A ladder of bounds on the lowest ¹A′, ³A′ and ³A″ levels of LiHeH⁴⁺ (equilateral triangle, R = 2 bohr)

Two electrons move in the continuum around fixed nuclei: Li, He and H form an equilateral triangle of side R, where R = 2. In atomic units Ĥ = h₁ + h₂ + 1/r₁₂, with h = −∇²/2 − 3/r_Li − 2/r_He − 1/r_H. Energies omit the nuclear repulsion, 2/2 + 3/2 + 6/2 = 5.5. The point group is Cs, with Li at (0.88, 0, 0), He at (−1.01, 0.65, 0) and H at (−0.63, −1.31, 0). In each of the sectors ¹A′ (totally symmetric), ³A′ and ³A″ (transforming like z), the levels are E₀ ≤ E₁ ≤ …, with each multiplet counted once. Enclose E₀.

Bounds are rounded outwards (lower ones and ρ down, upper ones up). Percentage gaps come from the printed numbers.

The simplest bound unites the centres. With the hydrogen-like g_A = −∇²/2 − 6/r_A, h = (1/2)g_Li + (1/3)g_He + (1/6)g_H, so dropping the repulsion and filling each g's shells gives at least −36 for singlets (1s²) and −22.5 for triplets (1s 2s). The states of h below −0.94 are counted by the eigenvalues above 1 of its Birman–Schwinger kernel. Expanding that in 1950 Sturmians, with a bound on the rest, shows that eigenvalue number 28 is at most 0.968, so there are only 27: 18×a′ + 9×a″. Gaussian orbitals |i⟩ approximate those, and 6×a′ + 2×a″ more allow for correlation. Bounds on their residuals prove h ≥ Σ eᵢ|i⟩⟨i| − 0.94(1 − P), where P projects on all 35. These are the main ones used below, with their radius about the centre of charge, their mean inverse distance from each kind of centre (which shows where they sit) and their e:

orbital | √⟨r²⟩ | ⟨1/r_Li⟩ | ⟨1/r_He⟩ | ⟨1/r_H⟩ | e
1a′ | 1.02 | 2.98 | 0.51 | 0.51 | −6.020
2a′ | 1.32 | 0.61 | 1.93 | 0.55 | −4.055
3a′ | 1.53 | 0.69 | 0.66 | 1.12 | −2.930
1a″ | 1.62 | 0.78 | 0.56 | 0.50 | −2.550
4a′ | 1.6 | 0.86 | 0.83 | 0.45 | −2.378
5a′ | 2.2 | 0.80 | 0.41 | 0.41 | −2.202
2a″ | 2.1 | 0.57 | 0.60 | 0.44 | −1.839
3a″ | 2.4 | 0.46 | 0.44 | 0.51 | −1.628
4a″ | 3.3 | 0.42 | 0.35 | 0.33 | −1.364

¹A′ has 24·25/2 (a′⊗a′) + 11·12/2 (a″⊗a″) = 366 configurations. ³A′ has 24·23/2 (a′⊗a′) + 11·10/2 (a″⊗a″) = 331 configurations. ³A″ has 24·11 (a′⊗a″) = 264 configurations. Without repulsion a configuration has its bare energy, the sum of its e. A state with an electron outside P is only known to lie above −6.020 − 0.94 = −6.960, a ceiling on every bound from these orbitals. Bazley's projection restores part of the repulsion: by Cauchy–Schwarz, 1/r₁₂ is at least the operator that is (Q r₁₂ Q)⁻¹ on a set Q of configurations and 0 elsewhere, so that replacement lowers every level.

Alone in Q, a configuration is lifted by 1/⟨r₁₂⟩, which is less than its true ⟨1/r₁₂⟩, while the others stay at their bare energies. The lowest few are:

sector | configuration | bare | ⟨r₁₂⟩ | bare + 1/⟨r₁₂⟩ | ⟨1/r₁₂⟩
¹A′ | (1a′)² | −6.020 − 6.020 = −12.040 | 0.7400 | −10.69 | 1.86
¹A′ | 1a′ 2a′ | −6.020 − 4.055 = −10.075 | 1.936 | −9.56 | 0.618
¹A′ | 1a′ 3a′ | −6.020 − 2.930 = −8.950 | 1.801 | −8.39 | 0.703
¹A′ | 1a′ 4a′ | −6.020 − 2.378 = −8.398 | 1.623 | −7.78 | 0.872
³A′ | 1a′ 2a′ | −6.020 − 4.055 = −10.075 | 1.985 | −9.57 | 0.553
³A′ | 1a′ 3a′ | −6.020 − 2.930 = −8.950 | 1.863 | −8.41 | 0.621
³A′ | 1a′ 4a′ | −6.020 − 2.378 = −8.398 | 1.717 | −7.82 | 0.717
³A′ | 1a′ 5a′ | −6.020 − 2.202 = −8.222 | 1.829 | −7.68 | 0.657
³A″ | 1a′ 1a″ | −6.020 − 2.550 = −8.570 | 1.696 | −7.98 | 0.702
³A″ | 1a′ 2a″ | −6.020 − 1.839 = −7.859 | 2.296 | −7.42 | 0.532
³A″ | 1a′ 3a″ | −6.020 − 1.628 = −7.648 | 2.475 | −7.24 | 0.463
³A″ | 1a′ 4a″ | −6.020 − 1.364 = −7.384 | 3.078 | −7.06 | 0.402

With Q made of all configurations of the lowest orbitals (32 s in all), each sector's first two levels are bounded as follows:

orbitals | size of Q in ¹A′ | E₀ ≥ | E₁ ≥ | size of Q in ³A′ | E₀ ≥ | E₁ ≥ | size of Q in ³A″ | E₀ ≥ | E₁ ≥
1 | 1 | −10.689 | −10.075 | 0 | −10.075 | −8.950 | 0 | −8.570 | −7.859
2 | 3 | −10.678 | −9.538 | 1 | −9.572 | −8.950 | 0 | −8.570 | −7.859
3 | 6 | −10.671 | −9.537 | 3 | −9.571 | −8.412 | 0 | −8.570 | −7.859
4 | 7 | −10.670 | −9.536 | 3 | −9.571 | −8.412 | 3 | −7.980 | −7.859
6 | 16 | −10.640 | −9.518 | 10 | −9.556 | −8.408 | 5 | −7.977 | −7.859
9 | 31 | −10.628 | −9.510 | 22 | −9.552 | −8.399 | 14 | −7.970 | −7.648
13 | 55 | −10.626 | −9.509 | 42 | −9.551 | −8.390 | 36 | −7.958 | −7.392
27 | 216 | −10.612 | −9.504 | 189 | −9.548 | −8.386 | 162 | −7.955 | −7.377
31 | 286 | −10.597 | −9.498 | 255 | −9.544 | −8.380 | 210 | −7.947 | −7.376
35 | 366 | −10.493 | −9.487 | 331 | −9.541 | −8.372 | 264 | −7.936 | −7.360

For a normalized ψ of K symmetrized correlated Gaussians, λ = ⟨Ĥ⟩ is an upper bound and r = (Ĥ − λ)ψ is the residual. If λ < ρ ≤ E₁, then (Ĥ − E₀)(Ĥ − ρ) ≥ 0, which gives Temple's E₀ ≥ λ − ‖r‖²/(ρ − λ). Even with half its kinetic energy, h is certified to stay above −11.9. So with T the electrons' kinetic energy and any s > 0, Ĥ + c ≥ (T + s)/2 for c = 23.8 + s/2. Dividing the product by Ĥ + c discounts the residual's short wavelengths, and gives the weighted bound E₀ ≥ λ − μ(ρ + c)/(ρ − λ) for a certified μ ≥ 2⟨r|(T + s)⁻¹|r⟩. Both norms are rounded up far enough to cover the rounding of λ.

¹A′ has ρ = −9.487, s = 5 and c = 26.3:

K | λ | ‖r‖² | μ | Temple's bound | weighted bound | seconds
4 | −10.278 | 23.2 | 0.120 | −39.7 | −12.829 | 0.2
8 | −10.327 | 13.9 | 0.0400 | −26.9 | −11.128 | 0.4
16 | −10.346 | 9.46 | 0.0127 | −21.4 | −10.595 | 1
32 | −10.3515 | 4.18 | 0.00201 | −15.19 | −10.3906 | 1.9
64 | −10.35233 | 1.55 | 0.000232 | −12.15 | −10.35684 | 5.1
128 | −10.352417 | 0.669 | 1.98×10⁻⁵ | −11.126 | −10.352802 | 16
256 | −10.3524236 | 0.337 | 3.26×10⁻⁶ | −10.742 | −10.3524870 | 53

In the last row ρ − λ = 0.8654236, so the weighted bound subtracts 3.26×10⁻⁶·16.813/0.8654236 ≤ 0.0000634.

³A′ has ρ = −8.372, s = 5 and c = 26.3:

K | λ | ‖r‖² | μ | Temple's bound | weighted bound | seconds
4 | −9.410 | 21.1 | 0.189 | −29.8 | −12.675 | 0.2
8 | −9.496 | 13.3 | 0.0464 | −21.4 | −10.237 | 0.5
16 | −9.517 | 7.64 | 0.0117 | −16.19 | −9.701 | 0.9
32 | −9.5226 | 3.84 | 0.00224 | −12.86 | −9.5576 | 2.0
64 | −9.52369 | 1.66 | 0.000282 | −10.97 | −9.52808 | 4.8
128 | −9.523799 | 0.643 | 3.10×10⁻⁵ | −10.083 | −9.524282 | 14
256 | −9.5238099 | 0.328 | 4.44×10⁻⁶ | −9.809 | −9.5238791 | 52

In the last row ρ − λ = 1.1518099, so the weighted bound subtracts 4.44×10⁻⁶·17.928/1.1518099 ≤ 0.0000692.

³A″ has ρ = −7.36, s = 5 and c = 26.3:

K | λ | ‖r‖² | μ | Temple's bound | weighted bound | seconds
4 | −7.847 | 16.4 | 0.0961 | −41.6 | −11.585 | 0.3
8 | −7.898 | 8.28 | 0.0293 | −23.3 | −8.930 | 0.7
16 | −7.915 | 5.75 | 0.00915 | −18.3 | −8.228 | 1.5
32 | −7.9197 | 3.16 | 0.00212 | −13.57 | −7.9915 | 3.4
64 | −7.9205 | 1.38 | 0.000386 | −10.39 | −7.9336 | 8.4
128 | −7.92071 | 0.576 | 8.67×10⁻⁵ | −8.95 | −7.92364 | 24
256 | −7.920740 | 0.456 | 2.42×10⁻⁵ | −8.734 | −7.921558 | 85

In the last row ρ − λ = 0.560740, so the weighted bound subtracts 2.42×10⁻⁵·18.94/0.560740 ≤ 0.000818.

Here are the lower bounds together. In brackets is each one's gap to the best upper bound, relative to the ionization energy (the ion's ground energy, from a separate trial function, less this level's upper bound: −6.015 + 10.352 = 4.337 for ¹A′, −6.015 + 9.523 = 3.508 for ³A′, −6.015 + 7.920 = 1.905 for ³A″).

method | ¹A′ | ³A′ | ³A″
united centres | −36 (591%) | −22.5 (370%) | −22.5 (765%)
bare | −12.040 (39%) | −10.075 (16%) | −8.570 (34%)
Bazley, one configuration | −10.689 (7.8%) | −9.572 (1.4%) | −7.981 (3.2%)
Bazley, 35 orbitals | −10.493 (3.2%) | −9.541 (0.49%) | −7.936 (0.80%)
Temple | −10.742 (9.0%) | −9.809 (8.1%) | −8.734 (43%)
weighted | −10.3524870 (0.0015%) | −9.5238791 (0.0020%) | −7.921558 (0.043%)
E₀ ∈ | [−10.3524870, −10.3524236] | [−9.5238791, −9.5238099] | [−7.921558, −7.920740]

³A′ − ¹A′ is in [0.8285445, 0.8286771], and the first row whose bound on ³A′ proves that order is "bare". ³A″ − ¹A′ is in [2.4308656, 2.4317470], and the first row whose bound on ³A″ proves that order is "bare". Adding 5.5 for the centres puts ¹A′ above −4.853, at least 2.369 above separated ground-state Li⁺ + He²⁺ + H⁺ (at most −(3 − 5/16)² ≤ −7.222, by a screened 1s² trial function). Adding 5.5 for the centres puts ³A′ above −4.024, at least 2.476 above separated ground-state Li²⁺ + He⁺ + H⁺ (−9/2 − 2 = −6.5). The lowest triplet is ³A′, as the same methods give ³A″ ≥ −7.921558. The last trial functions have these means, which are not bounds (Σ runs over the electrons, and equivalent centres are averaged):

state | kinetic energy | r₁₂ | 1/r₁₂ | Σ1/r_Li | Σ1/r_He | Σ1/r_H
¹A′ | 7.013 | 0.937 | 1.483 | 5.196 | 1.113 | 1.035
³A′ | 6.600 | 2.06 | 0.529 | 3.549 | 2.479 | 1.047
³A″ | 5.423 | 2.00 | 0.588 | 3.579 | 1.094 | 1.007